Diffusion coefficient of a lattice gas whose particles have two internal states

Each site of an infinite chain is empty (0) or holds one particle, in state X or Y. Strings of adjacent sites change at these rates:
X0 ⇌ 0X: 1 both ways
X0 ⇌ 0Y: 1 forward, 1/3 back
0X ⇌ Y0: 1 forward, 1/3 back
In equilibrium the sites are independent, and 0, X, Y have probabilities 1/5, 1/5, 3/5. Particles are conserved, so there is no gap: if nothing else is conserved, hydrodynamics predicts that a wave of small wave number k relaxes at the rate Dk². Bound the Green–Kubo coefficient D.

Bounds are rounded outwards (lower ones down, upper ones up). Percentages come from the printed bounds, and the one after “at least” is rounded down.

The density is 4/5, and the particle number's variance per site is χ = 4/25. By the Varadhan–Spohn formula, Dχ is the infimum of ΣPc(d + δG)². The sum is over the forward moves, of probability P, rate c and particle displacement d, and δG is the change in any weighted count G of local patterns. G = 0 gives Dχ ≤ (1/25) + (1/25) + (1/25) = 3/25, so D ≤ 3/4.

Upper bounds. Let N count a pattern, with * for any site. Scaling one count optimally removes b²/A, where b = ΣPc·d·δG and A = ΣPc·δG². For G = N(XY) − N(YX), the flux Pc splits by (d, δG) as (−1, −1): 12/625, (−1, 0): 11/625, (−1, 1): 2/625, (1, −1): 2/625, (1, 0): 3/125, (1, 1): 24/625, (1, 2): 9/625. The distinct gains from a pattern of up to 3 sites that contains no 0, alone or less its mirror image:
G | b | A | D ≤
N(XY) | 1/25 | 29/625 | 0.5345
N(XXY) | 1/125 | 169/15625 | 0.7131
N(XYY) | 3/125 | 471/15625 | 0.6306
N(XY) − N(YX) | 2/25 | 76/625 | 0.4211
N(XXY) − N(YXX) | 2/125 | 356/15625 | 0.6798
N(XYY) − N(YYX) | 6/125 | 0.070656 | 0.5462
Together, N(XY) − N(YX), N(X*Y) − N(Y*X) and N(XXY) − N(YXX) have A = [[1900,−600,80], [−600,1600,340], [80,340,356]]/15625 and b = (2/25, 0, 2/125). The weights −A⁻¹b = (−475/678, −125/678, −125/339) remove b·A⁻¹b, and give D ≤ 0.3629.

Lower bounds. Take other reversible rates a, of either sign, on the same moves, such that forward minus backward rates in a window equal h(window less its last site) − h(window less its first). Then ΣPa·δG = 0 for every G, and Cauchy–Schwarz gives Dχ ≥ (ΣPad)²/Σ(Pa²/c).
With each rule padded to 2 sites, take a = −2 for X0→0X, 3 for X0→0Y, −3 for 0X→Y0. Then h = [X] + [Y], where brackets test a pattern. So Dχ ≥ (4/25)²/(22/25), and D ≥ 2/11.
With each rule padded to 4 sites, take a = 14 for 0X00→00X0, 4 for 0X0X→00XX, 4 for 0X0Y→00XY, 4 for XX00→X0X0, −6 for XX0X→X0XX, −6 for XX0Y→X0XY, 4 for YX00→Y0X0, −6 for YX0X→Y0XX, −6 for YX0Y→Y0XY, 15 for 0X00→00Y0, 21 for 0X0X→00YX, 21 for 0X0Y→00YY, 3 for XX00→X0Y0, 9 for XX0X→X0YX, 9 for XX0Y→X0YY, 3 for YX00→Y0Y0, 9 for YX0X→Y0YX, 9 for YX0Y→Y0YY, −15 for 00X0→0Y00, −3 for 00XX→0Y0X, −3 for 00XY→0Y0Y, −21 for X0X0→XY00, −9 for X0XX→XY0X, −9 for X0XY→XY0Y, −21 for Y0X0→YY00, −9 for Y0XX→YY0X, −9 for Y0XY→YY0Y. Then h = 29[*X*] − 22[*XX] − 22[*XY] + 5[*Y*] + 2[*YX] + 2[*YY] + 4[X*X] + 4[X*Y] − 22[XX*] + 18[XXX] + 18[XXY] + 2[XY*] − 6[XYX] − 6[XYY] + 4[Y*X] + 4[Y*Y] − 22[YX*] + 18[YXX] + 18[YXY] + 2[YY*] − 6[YYX] − 6[YYY]. So Dχ ≥ (92/125)²/(7542/625), and D ≥ 0.2805.

Optimizing over all patterns, or all such rates, within a window:
sites | independent choices of a | D ≥ | D ≤ | seconds
2 | 1 | 0.1818 | 0.4211 | <0.01
3 | 1 | 0.1818 | 0.3629 | <0.01
4 | 4 | 0.2806 | 0.3442 | 0.07
5 | 8 | 0.2806 | 0.3362 | 0.7
6 | 29 | 0.3025 | – | 0.5

So 0.3025 ≤ D ≤ 0.3362, a width of 10% of the upper bound. The uncorrelated estimate G = 0 is too high by at least 123%. With the same rates at other densities (a on 5 sites, G on 4):
density | bound from G = 0 | D ≥ | D ≤
4/13 | 0.7500 | 0.5539 | 0.5979
4/7 | 0.7500 | 0.4019 | 0.4649
12/13 | 0.7500 | 0.2190 | 0.2746
36/37 | 0.7500 | 0.1948 | 0.2449